Ground-state phase diagram of the Ising model on the hcp lattice

The infinite hcp lattice consists of the integer points (x, y, z) with x − y ≡ 0 mod 3 for even z and x − y ≡ 1 mod 3 for odd z, with metric R² = x² + xy + y² + 2z². Each site has a spin σ = ±1, and H = Σ J σᵢσⱼ + Σ Y σᵢσⱼσₖσₗ, counting each pair once, with couplings labelled by symmetry class. Y acts on every image of the tetrahedron (0,0,0), (1,1,0), (1,0,1), (0,2,1) (6 per site).

class | R² | example | pairs per site
1 | 3 | (0,0,0) to (1,1,0), Δz = 0 | 3
1′ | 3 | (0,0,0) to (1,0,1), Δz = ±1 | 3

Bound the ground-state energy per site, E₀, for all real J₁, J₁′ and Y.

With spatial averages C = ⟨σᵢσⱼ⟩ and U = ⟨σᵢσⱼσₖσₗ⟩, the energy per site is E = 3J₁C₁ + 3J₁′C₁′ + 6YU. An inequality that holds in every state of a small cluster can be averaged over all the cluster's symmetry images. That makes it a linear constraint on these moments in any configuration, periodic or not. Below, a, b, c, … are the values on a cluster's sites, in order, and brackets give the classes of their pairs.

On the equilateral triangle a (0,0,0), b (1,1,0), c (1,0,1) [ab in class 1; ac, bc in 1′], ⟨(a+b−c)²⟩ = 3 + 2C₁ − 4C₁′ ≥ 1, as the sum is odd, so L₁ = 1 + C₁ − 2C₁′ ≥ 0.
On the sites of L₁, (a+b+c)² ≥ 1 gives L₂ = 1 + C₁ + 2C₁′ ≥ 0.
On the equilateral triangle a (0,0,0), b (1,1,0), c (−1,2,0) [all pairs in class 1], (a+b+c)² ≥ 1 gives L₃ = 1 + 3C₁ ≥ 0.
On the tetrahedron a (0,0,0), b (1,1,0), c (1,0,1), d (0,2,1), add these lines, whose means follow the arrows:
  −(ab + cd) → −2C₁
  abcd → U
Over 2⁴ states the least sum is −1, so L₄ = 1 − 2C₁ + U ≥ 0.
On the sites of L₄, add:
  −(ac + bd) → −2C₁′
  abcd → U
Over 2⁴ states the least sum is −1, so L₅ = 1 − 2C₁′ + U ≥ 0.
On the sites of L₄, add:
  ac + bd → 2C₁′
  abcd → U
Over 2⁴ states the least sum is −1, so L₆ = 1 + 2C₁′ + U ≥ 0.
On a (0,0,0), b (1,1,0), c (−1,2,0), d (1,0,1), e (0,2,1), add:
  ac → C₁
  −(abde + bcde) → −2U
Over 2⁵ states the least sum is −1, so L₇ = 1 + C₁ − 2U ≥ 0.
On the regular octahedron a (0,0,0), b (1,1,0), c (−1,2,0), d (1,0,1), e (−1,1,1), f (0,2,1), add:
  abde + abdf + acde + acef + bcdf + bcef → 6U
Over 2⁶ states the least sum is −2, so L₈ = 1 + 3U ≥ 0.

These enclose a polytope with 8 vertices. As E is linear, its least value at a vertex bounds E₀ from below.

vertex | k with Lₖ = 0 | C₁ | C₁′ | U | E
I | 1, 4, 5, 7 | 1 | 1 | 1 | 3J₁ + 3J₁′ + 6Y
II | 2, 4, 6, 7 | 1 | −1 | 1 | 3J₁ − 3J₁′ + 6Y
III | 1, 3, 5, 8 | −1/3 | 1/3 | −1/3 | J₁′ − J₁ − 2Y
IV | 2, 3, 6, 8 | −1/3 | −1/3 | −1/3 | −J₁ − J₁′ − 2Y
V | 4, 5, 8 | 1/3 | 1/3 | −1/3 | J₁ + J₁′ − 2Y
VI | 1, 3, 7 | −1/3 | 1/3 | 1/3 | J₁′ + 2Y − J₁
VII | 2, 3, 7 | −1/3 | −1/3 | 1/3 | 2Y − J₁ − J₁′
VIII | 4, 6, 8 | 1/3 | −1/3 | −1/3 | J₁ − J₁′ − 2Y

Periodic structures realize these:
I: σ = +1 everywhere.
II: σ = −1 only where z ≡ 0 mod 2 (2-site cell).
III: σ = −1 only where x + y + z ≡ 0 mod 2 (4-site cell).
IV: σ = −1 only where x + y ≡ 0 mod 2 (4-site cell, B19 order).
V: σ = +1 only where 2x + 3z ≡ 1 mod 6 (6-site cell).
VI: σ = −1 only where y ≡ 0, 1 mod 4 (8-site cell).
VII: σ = −1 only where y + 2z ≡ 0, 1 mod 4 (8-site cell).
VIII: σ = −1 only where 4x + 3z ≡ 1, 3, 5, 7 mod 12 (12-site cell).

As all 8 are realized, the bound is always exact. A realized vertex is a ground state wherever no adjacent vertex (in brackets) is lower, for example:
II: J₁′ ≥ 0 (I), J₁′ ≥ 2J₁ + 4Y (IV), J₁′ ≥ 2J₁ + 2Y (VII), J₁′ ≥ J₁ + 4Y (VIII).
III: 2J₁ + J₁′ + 4Y ≥ 0 (I), J₁′ ≤ 0 (IV), J₁ ≥ 0 (V), Y ≥ 0 (VI).
IV: 2J₁ + 4Y ≥ J₁′ (II), J₁′ ≥ 0 (III), Y ≥ 0 (VII), J₁ ≥ 0 (VIII).
V: J₁ + J₁′ + 4Y ≥ 0 (I), J₁ ≤ 0 (III), J₁′ ≤ 0 (VIII).
VI: 2J₁ + J₁′ + 2Y ≥ 0 (I), Y ≤ 0 (III), J₁′ ≤ 0 (VII).
VII: 2J₁ + 2Y ≥ J₁′ (II), Y ≤ 0 (IV), J₁′ ≥ 0 (VI).
VIII: J₁ + 4Y ≥ J₁′ (II), J₁ ≤ 0 (IV), J₁′ ≥ 0 (V).

The last table starts from the box in which each moment has its own range, and admits the Lₖ by cluster size. It counts the region's vertices and those that a structure realizes. The searches whose results were kept took 1 s.

inequalities | vertices | realized | relative volume
none | 8 | 2 | 8.10
up to 3 sites | 8 | 2 | 3.60
up to 4 sites | 8 | 4 | 1.63
up to 5 sites | 8 | 6 | 1.13
up to 6 sites | 8 | 8 | 1.00